Building a superpotential for a power-law potential in four dimensions, one function at a time

In the continuum in four dimensions, H = −∇² + V(r) (ħ = 1, mass ½), with V(r) = r^(1/8). Bound the lowest level E with ℓ = 0 and with ℓ = 2 by factorizing H. Errors are relative to the kinetic energy.

Bounds are rounded outwards (lower ones down, upper ones up). Errors come from the printed numbers, unless stated otherwise.

For ℓ = 0 and any φ(r), let A = d/dr − 3/(2r) + φ. On reduced radial functions H = A†A + L, where L = V + φ′ + 3φ/r − φ², so E ≥ inf L (Barta), as A†A ≥ 0. If the solution of Au = 0 has a finite norm and energy, it gives the upper bound ⟨L⟩. Maximizing inf L is a convex problem. Of 28 candidate terms, each step adds the one that does best and can be rounded and proved in interval arithmetic, with near ties going to the shorter formula. A few of the others, picked by rank, are compared with it, using unrounded and uncertified optima. The tables give each step's bounds, L at a few radii, and the time to round and prove the lower bound. Errors are measured from the middle of the node count's interval.

1. Alone, r^(1/16) leaves an error of 25%. Using a constant instead would make it 1.2 times as large, and using 1/(20 + r) instead would make it 1.7 times as large. With φ = 0.25r^(1/16), L = 0.765625/r^(15/16) + 0.9375r^(1/8) ≥ 1.315, tightest at r ≈ 5.5. Here u = r^(3/2) exp(−4r^(17/16)/17).
2. Adding r e^(−0.05r) removes 94% of the error. That gain would be 99% as large with r/√(100 + r²), 43% with 1/(10 + r) and under 1% with 1/r. With φ = 0.09r^(1/16) + 0.0383r e^(−0.05r), L = 0.275625/r^(15/16) + 0.9919r^(1/8) + 0.1532e^(−0.05r) − 0.001915r e^(−0.05r) − 0.006894r^(17/16) e^(−0.05r) − 0.00146689r²e^(−0.1r) ≥ 1.3335, tightest at r ≈ 3.9 and 9.3. Here u = r^(3/2) exp(−36r^(17/16)/425 + 15.32e^(−0.05r) + 0.766r e^(−0.05r)).
3. Adding r e^(−0.04r²) removes 63% of the error. That gain would be 87% as large with r/√(4 + r²), 25% with r e^(−0.2r) and under 1% with 1/r. With φ = 0.063r^(1/16) + 0.0433r e^(−0.05r) + 0.00456r e^(−0.04r²), φ′ = 0.0039375/r^(15/16) + 0.002165(20 − r)e^(−0.05r) + 0.0001824(25 − 2r²)e^(−0.04r²) and L ≥ 1.33426, tightest at r ≈ 2.7 and 6.9.
4. Adding r/(4 + r²) removes 45% of the error. That gain would be 68% as large with r e^(−0.5r). With φ = 0.02r^(1/16) + 0.05r e^(−0.05r) + 0.00655r e^(−0.04r²) + 0.0981r/(4 + r²), φ′ = 0.00125/r^(15/16) + 0.0025(20 − r)e^(−0.05r) + 0.000262(25 − 2r²)e^(−0.04r²) − 0.0981(2 + r)(r − 2)/(4 + r²)² and L ≥ 1.33446, tightest at r ≈ 2.5, 5.8 and 11.
5. Adding r e^(−0.0025r²) removes 54% of the error. That gain would be 36% as large with r/√(4 + r²). With φ = 0.017r^(1/16) + 0.072r e^(−0.05r) + 0.0036r e^(−0.04r²) + 0.1047r/(4 + r²) − 0.016555r e^(−0.0025r²), φ′ = 0.0010625/r^(15/16) + 0.0036(20 − r)e^(−0.05r) + 0.000144(25 − 2r²)e^(−0.04r²) − 0.1047(2 + r)(r − 2)/(4 + r²)² + 0.000082775(r² − 200)e^(−0.0025r²) and L ≥ 1.33459, tightest at r ≈ 3.0, 6.4 and 13.

A validated node count gives 1.3347018757 < E < 1.3347018758, with a kinetic energy near 0.0785.
step | lower | error | upper | error | L(1) | L(3.9) | L(6.4) | L(9.6) | L(20) | time
1 | 1.315 | 25% | 1.3379 | 4.1% | 1.7031 | 1.3251 | 1.3167 | 1.3357 | 1.4095 | 10 ms
2 | 1.3335 | 1.5% | 1.334741 | 0.050% | 1.4035 | 1.3335 | 1.3340 | 1.3335 | 1.3607 | 40 ms
3 | 1.33426 | 0.56% | 1.334715 | 0.017% | 1.36102 | 1.33460 | 1.33428 | 1.33433 | 1.35796 | 70 ms
4 | 1.33446 | 0.31% | 1.3347087 | 0.0087% | 1.33568 | 1.33468 | 1.33450 | 1.33472 | 1.35609 | 70 ms
5 | 1.33459 | 0.14% | 1.334701973 | 0.00012% | 1.33684 | 1.33471 | 1.33459 | 1.33476 | 1.33713 | 0.1 s

Refitting without one term multiplies the final unrounded error by 120 (r^(1/16)), 6.2 (r e^(−0.05r)), 4.7 (r e^(−0.04r²)), 3.9 (r/(4 + r²)) and 2.2 (r e^(−0.0025r²)). At step 5 the dual optimum (uncertified), the lowest-energy distribution that these terms can't rule out, puts probabilities 0.21, 0.61 and 0.18 at r ≈ 2.9, 6.3 and 13. Its ⟨r⟩ ≈ 6.79 and ⟨V⟩ ≈ 1.26 compare with the true 6.73 and 1.26.

For ℓ = 2, L = V + φ′ + 7φ/r − φ².

1. Alone, r^(1/16) leaves an error of 11%. Using a constant instead would make it 1.2 times as large, and using 1/(50 + r) instead would make it 1.7 times as large. With φ = 0.25r^(1/16), L = 1.765625/r^(15/16) + 0.9375r^(1/8) ≥ 1.4508, tightest at r ≈ 12. Here u = r^(7/2) exp(−4r^(17/16)/17).
2. Adding r/√(400 + r²) removes 97% of the error. That gain would be 98% as large with r e^(−0.02r). With φ = 0.096r^(1/16) + 0.3302r/√(400 + r²), L = 0.678/r^(15/16) + 0.990784r^(1/8) + 2.6416/√(400 + r²) − 0.0633984r^(17/16)/√(400 + r²) − 0.10903204r²/(400 + r²) − 0.3302r²/(400 + r²)^(3/2) ≥ 1.46003, tightest at r ≈ 8.4 and 16. Here u = r^(7/2) exp(−192r^(17/16)/2125 − 0.3302√(400 + r²)).
3. Adding r e^(−0.2r) removes 65% of the error. That gain would be 38% as large with r e^(−0.01r²). With φ = 0.02r^(1/16) + 0.4481r/√(400 + r²) + 0.02528r e^(−0.2r), φ′ = 0.00125/r^(15/16) + 179.24/(400 + r²)^(3/2) + 0.005056(5 − r)e^(−0.2r) and L ≥ 1.46024, tightest at r ≈ 8.5 and 15.

A validated node count gives 1.46035452 < E < 1.46035453, with a kinetic energy near 0.0859.
step | lower | error | upper | error | L(5) | L(9.2) | L(13) | L(17) | L(20) | time
1 | 1.4508 | 11% | 1.4620 | 1.9% | 1.5369 | 1.4577 | 1.4513 | 1.4599 | 1.4698 | 8 ms
2 | 1.46003 | 0.38% | 1.4603607 | 0.0072% | 1.46530 | 1.46009 | 1.46019 | 1.46006 | 1.46067 | 50 ms
3 | 1.46024 | 0.13% | 1.4603569 | 0.0028% | 1.46036 | 1.46025 | 1.46026 | 1.46032 | 1.46074 | 90 ms

At step 3 the dual optimum (uncertified), the lowest-energy distribution that these terms can't rule out, puts probabilities 0.006, 0.229 and 0.765 at r ≈ 3.26, 7.73 and 14.9. Its ⟨r⟩ ≈ 13.2 and ⟨V⟩ ≈ 1.37 compare with the true 13.2 and 1.37.

These factorizations alone put the excitation energy between 0.12553 and 0.12577.